The order of the levels of a one-electron model of V²⁺

In the continuum in three dimensions, H = −½∇² + V(r) in atomic units, with V(r) = −(3 + 20/(1 + 2.8(e^(1.4r) − 1)))/r. The parameters are round model values. A level's label starts with its number of radial nodes plus ℓ + 1. In what order do the bound levels come, as 21 spin-½ particles fill them, and how short a proof does each step have?

Bounds are rounded outwards (lower ones down, upper ones up), and each staircase's heights away from the curve that it bounds, sometimes with an extra margin. Gaps between levels come from the printed numbers.

At a fixed energy ε, w = √r times the radial function obeys w″ = Qw in the variable ln r, with Q = (ℓ + ½)² + 2r²(V − ε). By Sturm's theorem its zeros count the sector's levels below ε, and raising Q can only remove zeros. So a staircase above Q can prove that one level is below ε, and a staircase below Q that the next is above. The table lists consecutive levels from a validated integration, with the running number of states. It then gives the gap to the next level, between the middles of their intervals and relative to the lower one's binding energy, a separating ε, and the fewest steps found for the two staircases, with at most 60 each and round radii.

level | E between | states | gap | ε | steps
1s | −199.3 and −199.2 | 2 | 88% | −76 | 5 + 4
2s | −23.58 and −23.57 | 4 | 13% | −21.3 | 60 + 60
2p | −20.40 and −20.39 | 10 | 81% | −9 | 5 + 8
3s | −3.782 and −3.781 | 12 | 24% | −3.1 | 41 + 59
3p | −2.860 and −2.859 | 18 | 53% | −1.8 | 12 + 6
3d | −1.337 and −1.336 | 28 | 29% | −1.1 | 14 + 38
4s | −0.9441 and −0.9440 | 30 | 22% | −0.84 | 50 + 26
4p | −0.7365 and −0.7364 | 36 | 38% | −0.54 | 11 + 8
4d | −0.4533 and −0.4532 | 46 | – | – | –
In this model the 21 particles leave seven places free in 3d.

Three of these pairs of staircases are written out below. On a step of height ±k², let a be k times its length in ln r. Then y = w′/w becomes k(y + k tanh a)/(k + y tanh a) for +k², and k(y − k tan a)/(k + y tan a) for −k². A finite first step starts w at y = k, and the last step adds a zero if it's entered with y < −k. A wall is an infinitely high step, which starts w at zero or ends the count. Each row gives the radius where a step ends, its height (proved in interval arithmetic), a, the new y and the zeros so far. The proof itself uses unrounded a and y.

For 2p < −9, Q = 2.25 − 6r + 18r² − 200r/(14e^(1.4r) − 9), and a staircase above Q must give at least one zero:
r | height | a | y | zeros
0.079 | 2.26 | – | 1.503 | 0
0.15 | −0.49 | 0.4488 | 0.5733 | 0
0.46 | −1.87 | 1.532 | −2.940 | 0
0.84 | 5.3 | 1.386 | 7.166 | 1
∞ | wall | – | – | 1

For 3s > −9, Q = 0.25 − 6r + 18r² − 200r/(14e^(1.4r) − 9), and a staircase below Q must give at most two zeros:
r | height | a | y | zeros
0.0037 | 0.08 | – | 0.2828 | 0
0.0099 | −0.19 | 0.4290 | 0.06436 | 0
0.0205 | −0.63 | 0.5777 | −0.4304 | 0
0.04 | −1.34 | 0.7738 | −2.452 | 0
0.135 | −3.65 | 2.324 | −0.1748 | 1
0.6 | −4.81 | 3.271 | −0.4661 | 2
0.84 | −2 | 0.4758 | −1.439 | 2
∞ | 3.29 | – | k ≈ 1.814 | 2

For 3p < −1.8, Q = 2.25 − 6r + 3.6r² − 200r/(14e^(1.4r) − 9), and a staircase above Q must give at least two zeros:
r | height | a | y | zeros
0.047 | 2.26 | – | 1.503 | 0
0.082 | 0.4 | 0.3520 | 0.9520 | 0
0.115 | −0.66 | 0.2748 | 0.5435 | 0
0.155 | −1.48 | 0.3631 | 0.06941 | 0
0.21 | −2.28 | 0.4586 | −0.6610 | 0
0.4 | −3.14 | 1.142 | −24.58 | 0
0.89 | −4.72 | 1.738 | −0.1710 | 1
1.15 | −3.65 | 0.4897 | −1.249 | 1
1.45 | −1.85 | 0.3153 | −2.416 | 1
1.95 | 2.35 | 0.4542 | −5.350 | 1
3.3 | 21.19 | 2.422 | 5.684 | 2
∞ | wall | – | – | 2

For 3d > −1.8, Q = 6.25 − 6r + 3.6r² − 200r/(14e^(1.4r) − 9), and a staircase below Q must give no zeros:
r | height | a | y | zeros
0.175 | 1.37 | – | 1.170 | 0
0.275 | 0.12 | 0.1566 | 0.8029 | 0
0.38 | −0.64 | 0.2587 | 0.4671 | 0
1.15 | −1.18 | 1.203 | −1.111 | 0
1.75 | 0.34 | 0.2448 | −1.790 | 0
∞ | 4.49 | – | k ≈ 2.119 | 0

For 4p < −0.54, Q = 2.25 − 6r + 1.08r² − 200r/(14e^(1.4r) − 9), and a staircase above Q must give at least three zeros:
r | height | a | y | zeros
0.055 | 2.26 | – | 1.503 | 0
0.1 | 0.13 | 0.2156 | 0.8381 | 0
0.145 | −1.15 | 0.3985 | 0.2909 | 0
0.205 | −2.15 | 0.5077 | −0.4727 | 0
0.51 | −3.18 | 1.625 | 5.499 | 1
0.73 | −5.73 | 0.8585 | 0.7450 | 1
3.2 | −6.41 | 3.742 | −0.8218 | 2
4.1 | −4.38 | 0.5187 | −2.599 | 2
5.3 | 0.75 | 0.2223 | −7.013 | 2
8.3 | 26.86 | 2.325 | 5.889 | 3
∞ | wall | – | – | 3

For 4d > −0.54, Q = 6.25 − 6r + 1.08r² − 200r/(14e^(1.4r) − 9), and a staircase below Q must give at most one zero:
r | height | a | y | zeros
0.18 | 1.21 | – | 1.100 | 0
0.3 | −0.33 | 0.2934 | 0.5869 | 0
0.45 | −1.44 | 0.4866 | −0.03807 | 0
0.68 | −2.32 | 0.6288 | −1.167 | 0
3.6 | −3.24 | 3.000 | −0.8332 | 1
4.8 | −1.69 | 0.3740 | −1.795 | 1
6.6 | 2.25 | 0.4777 | −2.410 | 1
∞ | 13.68 | – | k ≈ 3.699 | 1